The 3pσ level of NeF¹⁸⁺ at R = 2 bohr

An electron in ℝ³ has H = −½Δ − 10/r_A − 9/r_B in atomic units, with A and B fixed 2 apart. In ξ = (r_A+r_B)/2 and η = (r_B−r_A)/2, 3pσ has axial angular momentum m = 0, one node in ξ and one node in η. We enclose the 3pσ eigenvalue E.

Bounds are rounded outwards (lower ones down, upper ones up). Gaps and percentages come from the printed numbers, unless stated otherwise.

At R = 0 the level is the 3p state of charge 19, at −361/18. 2sσ and 3pσ never cross, so at large R they end at −25/2 (n = 2 on A) and −81/8 (n = 2 on B), 3pσ with parabolic numbers n₁ = 1, n₂ = 0. The multipole series −81/8 − 10/R + 10/(3R²) − 20/(27R³) estimates −14.384, without proof.

With E = −(1/2)p², 2r_Ar_B(H−E) splits into
X = −∂(ξ²−1)∂ + p²(ξ²−1) − 38ξ on ξ > 1 and Y = −∂(1−η²)∂ + p²(1−η²) − 2η on |η| < 1.
Let α be X's second eigenvalue, and β Y's second. Both grow with p, and they cancel at the p of 3pσ. So any p and λ with α ≥ λ ≥ −β prove E ≥ −(1/2)p², and the reverse inequalities prove the reverse.

For a lower bound take p = 5.4 and λ = −11.4, and put ν = 38/2p = 95/27 and x = 10.8(ξ−1). Expand in Laguerre functions, f = e^(−x/2) Σ cₖLₖ(x). X is the diagonal 21.6(k+1/2) − ν(ν−1) − 38, plus D†D with D = x d/dx + x/2 − 68/27. D†D is a sum of squares that link neighbouring k. Dropping the squares that reach k ≥ 3 can only lower X + 11.4. It leaves a diagonal tail ≥ 40.1 and this form, exact in the proof and rounded here:
−24.66c₀² − 3.061c₁² + 18.54c₂² + (2.519c₀ + c₁)² + (1.519c₁ + 2c₂)².
Gaussian elimination, here and below on the exact form, gives the pivots −18.3 (c₀), 0.591 (c₁), 6.92 (c₂). Each negative one counts an eigenvalue under λ, and with one negative pivot, α ≥ −11.4.

On series Σ (2l+1)uₗPₗ(η) of Legendre polynomials, Y − 11.4 has the form Σ [(2l+1)(l²+l−13.4)uₗ² + 2(l+1)(uₗ−uₗ₊₁)² + 29.16(l+1)(l+2)(uₗ−uₗ₊₂)²/(2l+3)]. Dropping the squares that reach l ≥ 7 leaves a tail ≥ 42.6 and this symmetric 7×7 band matrix:
l | diagonal | to l+1 | to l+2 | pivot
0 | 8.04 | −2 | −19.44 | 8.04
1 | 6.792 | −4 | −34.99 | 6.29
2 | 42.43 | −6 | −49.99 | −17.0
3 | 104.0 | −8 | −64.8 | 88.4
4 | 206.9 | −10 | −79.53 | 84.8
5 | 269.4 | −12 | – | 96.7
6 | 463.3 | – | – | 315
With one negative pivot, β ≥ 11.4 and E ≥ −(1/2)(5.4)² ≥ −14.58.

For an upper bound keep every square, but set the coefficients with k ≥ 3 or l ≥ 7 to zero, which can only raise α and β. At p = 5.35, λ = −11.5 and ν = 380/107, X + 11.5 gives
−24.86c₀² − 3.461c₁² + 17.94c₂² + (2.551c₀ + c₁)² + (1.551c₁ + 2c₂)² + (0.5514c₂)²,
with pivots −18.4 (c₀), 0.301 (c₁), −9.79 (c₂), so α < −11.5. Y − 11.5 gives Σ [(2l+1)(l²+l−13.5)uₗ² + 2(l+1)(uₗ−uₗ₊₁)² + 28.6225(l+1)(l+2)(uₗ−uₗ₊₂)²/(2l+3)]:
l | diagonal | to l+1 | to l+2 | pivot
0 | 7.582 | −2 | −19.08 | 7.58
1 | 5.847 | −4 | −34.35 | 5.32
2 | 40.65 | −6 | −49.07 | −22.7
3 | 101.5 | −8 | −63.61 | 61.8
4 | 203.6 | −10 | −78.06 | 32.3
5 | 359.6 | −12 | – | −187
6 | 581.4 | – | – | 841
With 2 negative pivots, β < 11.5 and E < −14.31.

Keeping N Laguerre and L Legendre terms, and tuning p, gives these bounds on E. The spreads are the distances between the two bounds on α, and on β, at the true p.
N | L | α spread | β spread | lower | upper | gap/(−E) | time
0 | 0 | – | – | −25.1 | none | – | 9 ms
3 | 3 | 0.005 | 10 | −19.5 | −13.2 | 44% | 10 ms
3 | 5 | 0.005 | 1 | −15.18 | −14.33 | 5.9% | 10 ms
3 | 7 | 0.005 | 0.05 | −14.446 | −14.414 | 0.22% | 10 ms
3 | 9 | 0.005 | 0.0006 | −14.4193 | −14.4161 | 0.022% | 9 ms
4 | 11 | 4×10⁻⁶ | 3×10⁻⁶ | −14.4167122 | −14.4167082 | 2.8×10⁻⁵% | 10 ms
5 | 13 | 2×10⁻⁸ | 8×10⁻⁹ | −14.416708797 | −14.416708780 | 1.2×10⁻⁷% | 10 ms
The first row, with no squares, solves 6p + 19/p − 361/p² = 38. With long cuts but one whole group of squares omitted, the bound is −21.6 without p²(1−η²) (50% too low), −16.6 without 2(1−η) (15% too low) and −16.0 without D†D (11% too low). The estimate −14.384 was 0.23% too high.

Uncertified, the eigenfunctions of X and Y for 3pσ have ⟨ξ⟩ = 1.304, ⟨ξ²⟩ = 1.759, ⟨η⟩ = −0.892 and ⟨η²⟩ = 0.808. So ⟨1/r_A⟩ = (1.304 − 0.892)/(1.759 − 0.808) = 0.433, ⟨1/r_B⟩ = (1.304 + 0.892)/(1.759 − 0.808) = 2.31. Their unrounded values give ⟨−½Δ⟩ = 10.7 and, by the virial theorem, dE/dR = 1.9.

Changing the number of ξ nodes from 1, cuts that reach a gap of 0.01% before rounding give:
level | ξ, η nodes | p | N | L | E
2pσ | 0, 1 | 9.5 | 2 | 12 | [−45.504, −45.502]
3pσ | 1, 1 | 5.4 | 4 | 9 | [−14.418, −14.416]
4pσ | 2, 1 | 4.0 | 5 | 8 | [−7.9145, −7.9143]
5pσ | 3, 1 | 3.2 | 6 | 7 | [−5.2159, −5.2157]
6pσ | 4, 1 | 2.7 | 7 | 6 | [−3.7527, −3.7526]
Written as −361/(2(n−δ)²), their midpoints have the quantum defects δ ≈ 0.008, −0.538, −0.776, −0.883 and −0.935.